Bounds on ground-state correlations in the Hubbard model on the chain at n = 1

Spin-½ electrons move on an infinite one-dimensional lattice. The bonds are j–(j+1). Each site has two bonds.

  H = −Σ_bonds t T_ij + Σ_sites (U/2) q_i²,

with T_ij = Σ_σ (c†_iσ c_jσ + h.c.) and q_i = n_i − 1. Here t = 1 and U = 6. There is n = 1 electron per site, and e is the ground-state energy per site. What can be proved about ⟨q_0²⟩ and ⟨S_0·S_1⟩, with S_i the spin at i, and about other local means, in any ground state averaged over the translations and point symmetries of H?

Bounds and proved ranges are rounded outwards (lower ends down, upper ends up). Percentages and ratios come from the printed numbers.

Averaging also over spin rotations and the particle–hole symmetry changes none of the means bounded here. The state's expectation values (moments) have the given density, and obey four more kinds of constraint. Minimizing and maximizing a mean over all symmetric moments that do so is a semidefinite program, whose dual certifies the range.

Positivity: ⟨O†O⟩ ≥ 0 for every O on one bond, and for all linear combinations of the following. Operators are taken from windows: those of radius 0 to 7, counted in bonds, around the sites 0 1 2 3 4 hold 5, 7, 9, 11, 13, 15, 17 and 19 sites. The largest supplies c_i; b_i. That of radius 6 supplies S_i; {n_i, n_i²}; c_i c_i; c†_i c_j; c_i c_j; q_i c_j; S_i c_j; c†_i c_j c_j; S_i S_j. Here a pair i, j is a bond; b_iσ = (2n_i,−σ − 1)c_iσ. Adjoints and all spin components are included. Positivity is also imposed for all O on the sites 0 1 2 3. These involve 743 moments and give e ≥ −0.4351.

Energy: a ground state lies below every trial state. Uncorrelated sites, filled at random so as to minimize just the on-site terms, have energy 0. A Hartree–Fock state in a doubled cell (local spins up to 0.45, hardly any net spin) gives e ≤ −0.3240. Matrix-product states of bond dimension 16, 40 and 100 give e ≤ −0.4194, −0.4199 and −0.4200. So the moments' energy is held below −0.4200.

Stationarity: ⟨[H, O]⟩ = 0 for every number-conserving O. A search among O of low degree gave eleven independent equations with no new moments, raising the bound to −0.4346. An example follows. We write P_ij = c†_i↑ c†_i↓ c_j↓ c_j↑ + h.c., X_ij = Σ_σ (c†_iσ c_jσ + h.c.)(n_i,−σ − ½), Y_ij = Σ_σ (c†_iσ c_jσ + h.c.)(n_i,−σ − n_j,−σ)², S_ij = ½ c†_i σ c_j + h.c. (σ being the Pauli matrices) and R_kij = c†_k↑ c†_k↓ (c_i↓ c_j↑ + c_j↓ c_i↑) + h.c.
O = Σ_σ (n_i,−σ − ½) c†_iσ c_jσ − h.c., with i = 2, j = 1, gives after merging equivalent terms
  −1 + 2⟨q_1²⟩ − ⟨q_1 q_2⟩ + 4⟨S_1·S_2⟩ + 2⟨P_12⟩ + 3⟨Y_12⟩ + ⟨X_02⟩ − 0.5⟨q_2 T_13⟩ + 2⟨S_2·S_13⟩ + ⟨R_213⟩ = 0.
From the best trial state's unrounded means these terms are about −1.00, 0.23, 0.05, −1.49, 0.11, 2.12, 0.04, 0.05, −0.22 and 0.11, which cancel to two decimals. Without stationarity, the moments found at the lowest and highest ⟨q_0²⟩ make it −0.52 and 0.50.

Stability: the state is a ground state of H − μN for some chemical potential μ, so ⟨O†[H − μN, O]⟩ ≥ 0. This is imposed for linear combinations of one-site operators from the window of radius 6. Particle–hole symmetry allows μ = 0, so they may add or remove particles. For Hermitian O it is the sum rule ⟨[O, [H, O]]⟩ ≥ 0:
  O = q_0 gives 2⟨T_01⟩ ≥ 0.

The table has the proved ranges as constraints are added, and then as some are weakened again.
constraints | ⟨q_0²⟩ | ⟨S_0·S_1⟩ | seconds
single bonds and energy | 0.0134 to 0.5258 | −0.7400 to −0.0967 | <0.1
positivity and energy | 0.0833 to 0.1667 | −0.3996 to −0.3370 | 6
+ stationarity | 0.1081 to 0.1414 | −0.3855 to −0.3450 | 6
+ stability | 0.1081 to 0.1414 | −0.3855 to −0.3450 | 7
all four, with the mean-field ceiling −0.3240 | 0.0786 to 0.1991 | −0.3942 to −0.2051 | 6
no energy ceiling | 0.0000 to 0.2023 | −0.3942 to 0.2500 | 5
no energy ceiling and no stability | 0.0000 to 1.0000 | −0.3947 to 0.2500 | 3
For ⟨q_0²⟩, stationarity narrows the range by 60%. With no ceiling it is 6.1 times as wide, and there stability cuts 80% of the range. For ⟨S_0·S_1⟩, stationarity narrows the range by 35%. With no ceiling it is 16 times as wide.

With all constraints, the proved ranges are these, beside uncertified values.
mean | bonds apart | proved range | best trial state | mean field
⟨q_0²⟩ | 0 | 0.1081 to 0.1414 | 0.1163 | 0.1019
⟨T_01⟩ | 1 | 0.744 to 0.844 | 0.769 | 0.630
⟨T_03⟩ | 3 | −0.221 to −0.012 | −0.094 | −0.034
⟨S_0·S_1⟩ | 1 | −0.3855 to −0.3450 | −0.3724 | −0.2362
⟨S_0·S_2⟩ | 2 | 0.067 to 0.190 | 0.138 | 0.199
⟨S_0·S_3⟩ | 3 | −0.290 to 0.001 | −0.121 | −0.199
⟨S_0·S_4⟩ | 4 | −0.131 to 0.250 | 0.081 | 0.199
⟨q_0 q_1⟩ | 1 | −0.063 to −0.050 | −0.054 | −0.050
⟨q_0 q_2⟩ | 2 | −0.015 to 0.003 | −0.004 | −0.001
⟨q_0 q_3⟩ | 3 | −0.025 to 0.024 | −0.001 | −0.0001
⟨q_0 q_4⟩ | 4 | −0.027 to 0.027 | −0.0002 | −0.00001
⟨P_01⟩ | 1 | 0.0511 to 0.0603 | 0.0535 | 0.0496
⟨P_02⟩ | 2 | −0.013 to 0.002 | −0.004 | −0.001
⟨P_03⟩ | 3 | −0.022 to 0.024 | 0.001 | 0.0001

The sign of the spin correlation is antiferromagnetic for ⟨S_0·S_1⟩, and ferromagnetic for ⟨S_0·S_2⟩, and left open for ⟨S_0·S_3⟩ and ⟨S_0·S_4⟩. The ranges exclude the mean-field value of ⟨q_0²⟩, ⟨T_01⟩, ⟨S_0·S_1⟩, ⟨S_0·S_2⟩ and ⟨P_01⟩. The energy itself is known to 3.5% of the 0.4200 gained over the uncorrelated sites: −0.4346 ≤ e ≤ −0.4200.